The three lowest ¹Pᵉ levels of Li⁺, with the repulsion screened at κ = 0.1

Two electrons move in continuous space around a fixed nucleus of charge 3. In atomic units,
H = p₁²/2 + p₂²/2 − 3/r₁ − 3/r₂ + exp(−0.1r₁₂)/r₁₂.
The ¹Pᵉ sector has L = 1, even parity and symmetry in the positions of 1 and 2. It has no s orbitals, so its continuum starts at E∞ = −1.125, the 2p energy of Li²⁺. Enclose its lowest levels E₁ ≤ E₂ ≤ E₃, relative to the binding energies Bₖ = E∞ − Eₖ, taking the bound on E₄ from a homotopy.

Bounds and the final ranges are rounded outwards (lower ends down, upper ends up), but Ritz values along the path to the nearest. Gaps, shortfalls and margins come from the printed numbers, unless stated otherwise.

The start. Dropping exp(−0.1r₁₂)/r₁₂ leaves the hydrogenic H(0), whose lowest ¹Pᵉ levels are at least −1.6250 (2p3p), −1.4063 (2p4p), −1.3050 (2p5p), −1.2500 (2p6p), −1.2169 (2p7p), −1.1954 (2p8p), −1.1806 (2p9p), −1.1700 (2p10p), −1.1622 (2p11p), −1.1563 (2p12p) and −1.1517 (2p13p).

The homotopy. H(t) = H(0) + t × exp(−0.1r₁₂)/r₁₂ increases with t, so a lower bound on a level holds for all later t. Each step picks a t at which level j is still under the known bound ρ on level j + 1, and bounds level j by Temple's inequality, Eⱼ ≥ ⟨H⟩ − σ²/(ρ − ⟨H⟩), for a function of 113 terms with variance σ². It starts from H(0)'s level 6, and rounds each bound down:
t | known | ⟨H(t)⟩ | σ² | new
1 | E₆ ≥ −1.1954 | −1.20340 | 7.73e-8 | E₅ ≥ −1.2035
1 | E₅ ≥ −1.2035 | −1.22816 | 8.69e-7 | E₄ ≥ −1.2282
So the index falls from 6 to 4, and that level's Ritz value at t = 1 is −1.2282.

The lowest Ritz values along the path, in the homotopy's space of 113 terms:
t | E₁ | E₂ | E₃ | E₄ | E₅
0 | −1.6250 | −1.4063 | −1.3050 | −1.2500 | −1.2168
0.25 | −1.5853 | −1.3861 | −1.2943 | −1.2439 | −1.2132
0.5 | −1.5477 | −1.3674 | −1.2844 | −1.2383 | −1.2097
0.75 | −1.5122 | −1.3501 | −1.2753 | −1.2331 | −1.2065
1 | −1.4788 | −1.3343 | −1.2669 | −1.2282 | −1.2034

Temple and Lehmann. Take the bound on E₄ as ρ = −1.2282. No level lies between E₃ and ρ, so (H − E₃)(H + 1.2282) ≥ 0. Any ψ with ⟨H⟩ < −1.2282 and variance σ² then gives E₃ ≥ ⟨H⟩ − σ²/(−1.2282 − ⟨H⟩). Temple's bound uses the third Rayleigh–Ritz function, and Lehmann's the function that maximizes the right-hand side, among
ψ = AP(Ω) exp(−1.5r₁ − 0.52r₂) + AP(Ω − 2) exp(−2.2r₁ − 2.2r₂) + (1 ↔ 2),
where wⱼ = xⱼ + iyⱼ, A = w₁z₂ − z₁w₂, and each P(n) is any polynomial of degree n in r₁, r₂, r₁₂ (absent for n < 0). The table gives the Ritz upper bound, that function's variance, the two lower bounds, and the gap from Lehmann to Ritz.
Ω | terms | Ritz | σ² | Temple | Lehmann | gap/B₃ | seconds
1 | 4 | −0.50 | 0.296 | – | – | – | 0.06
2 | 10 | −1.17 | 0.0801 | – | – | – | 0.09
3 | 21 | −1.2661 | 0.00103 | −1.294 | −1.2703 | 0.030 | 0.2
4 | 38 | −1.266912 | 1.16e-5 | −1.26722 | −1.266961 | 3.5e-4 | 0.5
5 | 63 | −1.2669175 | 4.38e-7 | −1.266929 | −1.2669240 | 4.6e-5 | 1
6 | 97 | −1.26691759 | 9.29e-8 | −1.2669200 | −1.2669188 | 8.5e-6 | 2
7 | 142 | −1.266917599 | 1.42e-8 | −1.26691797 | −1.26691776 | 1.1e-6 | 4
Up to Ω = 2 the Ritz value exceeds −1.2282, so no lower bound is given. At Ω = 3, by the unrounded values, Lehmann gives up about 5.3e-4 in ⟨H⟩ to cut σ² from 0.00103 to 1.74e-4. Interval arithmetic certifies −1.26691776 ≤ E₃ ≤ −1.266917599, and the upper bound gives the scale B₃ ≈ 0.1419.

A certificate of 10 terms:
ψ = (r₂ + 0.708r₁ + 0.217r₁₂ − 0.271r₁r₂ − 0.0326r₂r₁₂ + 0.00502r₁r₁₂ − 0.0646r₂³ + 0.0312r₁r₂² + 0.00531r₂⁴ − 0.00113r₁r₂³) A exp(−1.5r₁ − 0.52r₂) + (1 ↔ 2)
has ⟨H⟩ ≈ −1.26670 and σ² ≈ 1.09e-4. Subtracting 1.09e-4/0.0385 gives E₃ ≥ −1.2696, which is 0.019 B₃ short of the upper bound. Refitting without each term in turn, with unrounded coefficients, multiplies the shortfall by 17, 2.0, 2.4, 1.8, 2.0, 1.0, 22, 1.6, 25, 1.4.

Where the slack in E₃ is. By quadrature, each range of the larger distance holds these shares of the Ritz function's probability and variance:
max(r₁, r₂) | probability at Ω = 6 | σ² at Ω = 3 | σ² at Ω = 6
below 0.7 | < 0.1% | 6.5% | 3.3%
0.7 to 3 | 2.0% | 72.1% | 46.8%
3 to 10 | 19.1% | 16.7% | 41.2%
10 to 40 | 78.9% | 4.7% | 8.7%
above 40 | < 0.1% | < 0.1% | < 0.1%

Level 2. The lower bound on E₃, rounded down, now serves as ρ = −1.267, with
ψ = AP(Ω) exp(−1.5r₁ − 0.65r₂) + AP(Ω − 2) exp(−2.2r₁ − 2.2r₂) + (1 ↔ 2).
Ω | terms | Ritz | σ² | Temple | Lehmann | gap/B₂ | seconds
1 | 4 | −1.24 | 0.0807 | – | – | – | 0.05
2 | 10 | −1.3330 | 0.00107 | −1.350 | −1.3381 | 0.024 | 0.07
3 | 21 | −1.334259 | 6.46e-6 | −1.334356 | −1.334329 | 3.3e-4 | 0.2
4 | 38 | −1.3342611 | 8.86e-7 | −1.334275 | −1.3342689 | 3.7e-5 | 0.3
5 | 63 | −1.3342612 | 2.43e-7 | −1.3342649 | −1.3342627 | 7.2e-6 | 0.8
6 | 97 | −1.334261273 | 3.76e-8 | −1.33426184 | −1.33426156 | 1.4e-6 | 1
Up to Ω = 1 the Ritz value exceeds −1.267, so no lower bound is given. At Ω = 2, by the unrounded values, Lehmann gives up about 7.8e-4 in ⟨H⟩ to cut σ² from 0.00107 to 3.81e-4. So −1.33426156 ≤ E₂ ≤ −1.334261273, and the upper bound gives the scale B₂ ≈ 0.2093.

A certificate of 9 terms:
ψ = (r₂ + 0.812r₁ + 0.516r₁₂ + 0.345r₂² − 0.273r₁r₂ + 0.0478r₁r₁₂ − 0.0448r₁₂² − 0.0961r₂³ + 0.0155r₁r₂²) A exp(−1.5r₁ − 0.65r₂) + (1 ↔ 2)
has ⟨H⟩ ≈ −1.33413 and σ² ≈ 8.30e-5. Subtracting 8.30e-5/0.06713 gives E₂ ≥ −1.3354, which is 0.0054 B₂ short of the upper bound. Refitted without each term in turn, the shortfall grows by factors of 2.9, 1.7, 5.0, 3.2, 1.7, 1.2, 3.2, 36, 1.4.

What mattered for E₂. With the space at Ω = 5 restricted in one way at a time, the unrounded bounds lie this far from the unrounded Ritz value at Ω = 6, in units of B₂:
restriction | terms | Ritz above | Lehmann below
full space | 63 | 1.1e-7 | 6.7e-6
without exp(−2.2r₁ − 2.2r₂) | 56 | 3.6e-7 | 1.4e-5
no r₁₂ in P | 25 | 0.0015 | 0.0064
even powers of r₁₂ in P | 39 | 8.0e-5 | 0.0024
P linear in r₁₂ | 42 | 8.1e-6 | 3.4e-4
P quadratic in r₁₂ | 53 | 2.3e-7 | 1.6e-5

Level 1. The lower bound on E₂, rounded down, now serves as ρ = −1.335, with
ψ = AP(Ω) exp(−1.5r₁ − 0.87r₂) + AP(Ω − 2) exp(−2.2r₁ − 2.2r₂) + (1 ↔ 2).
Ω | terms | Ritz | σ² | Temple | Lehmann | gap/B₁ | seconds
0 | 1 | −1.4095 | 0.0708 | −2.36 | −2.36 | 2.7 | 0.03
1 | 4 | −1.4778 | 0.00123 | −1.4865 | −1.4816 | 0.011 | 0.03
2 | 10 | −1.478807 | 1.21e-5 | −1.478892 | −1.478860 | 1.5e-4 | 0.1
3 | 21 | −1.47880996 | 1.32e-6 | −1.4788192 | −1.4788149 | 1.4e-5 | 0.2
4 | 38 | −1.47881015 | 2.18e-7 | −1.4788117 | −1.47881093 | 2.2e-6 | 0.4
So −1.47881093 ≤ E₁ ≤ −1.47881015, and the upper bound gives the scale B₁ ≈ 0.3538.

A certificate of 8 terms:
ψ = (1 + 0.625r₁ + 0.172r₂² − 0.186r₁r₂ + 0.0654r₂r₁₂ + 0.0378r₁r₁₂ + 0.00943r₁r₂r₁₂ − 0.00379r₂r₁₂²) A exp(−1.5r₁ − 0.87r₂) + (1 ↔ 2)
has ⟨H⟩ ≈ −1.4788019 and σ² ≈ 1.10e-5. Subtracting 1.10e-5/0.1438019 gives E₁ ≥ −1.478879, which is 1.9e-4 B₁ short of the upper bound. Refitted without each term in turn, the shortfall grows by factors of 32, 16, 450, 21, 31, 2.0, 3.7, 8.7.

Uncertified moments of three trial functions for E₁, where a cusp is the mean logarithmic slope of ψ/A at contact:
function | Ritz, Ω = 2 | Lehmann, Ω = 2 | Ritz, Ω = 4
⟨r₁⟩ = ⟨r₂⟩ | 3.343 | 3.333 | 3.345
⟨r₁₂⟩ | 5.403 | 5.385 | 5.405
⟨1/r₁₂⟩ | 0.2069 | 0.2076 | 0.2069
cusp in r₁ (Kato's value: −1.5) | −1.497 | −1.498 | −1.500

What the starting level buys:
start at t = 0 | steps in t | E₄ ≥ | margin over E₃'s upper bound, in B₃
E₄ ≥ −1.25 | none | −1.25 | 0.12
E₅ ≥ −1.2169 | 1 | −1.2283 | 0.27
E₆ ≥ −1.1954 | 1, 1 | −1.2282 | 0.27
E₇ ≥ −1.1806 | 1, 1, 1 | −1.2282 | 0.27
E₈ ≥ −1.17 | 1, 1, 1, 1 | −1.2282 | 0.27
E₉ ≥ −1.1622 | 1, 1, 1, 1, 1 | −1.2282 | 0.27
E₁₀ ≥ −1.1563 | 1, 1, 1, 1, 1, 1 | −1.2282 | 0.27
E₁₁ ≥ −1.1517 | 1, 1, 1, 1, 1, 1, 1 | −1.2282 | 0.27

What follows. One unit of energy is about 27.211 eV, and the approximate values come from the lower ends. The last 2 columns show how far each lower bound falls short of the best upper one, divided by that level's scale.
k | Bₖ | ≈ Bₖ in eV | H(0) | Lehmann
1 | 0.35381015 to 0.35381093 | 9.63 | 0.41 | 2.2e-6
2 | 0.209261273 to 0.209261560 | 5.69 | 0.34 | 1.4e-6
3 | 0.141917599 to 0.141917760 | 3.86 | 0.27 | 1.1e-6
The fourth ¹Pᵉ level is bound by at most 0.11.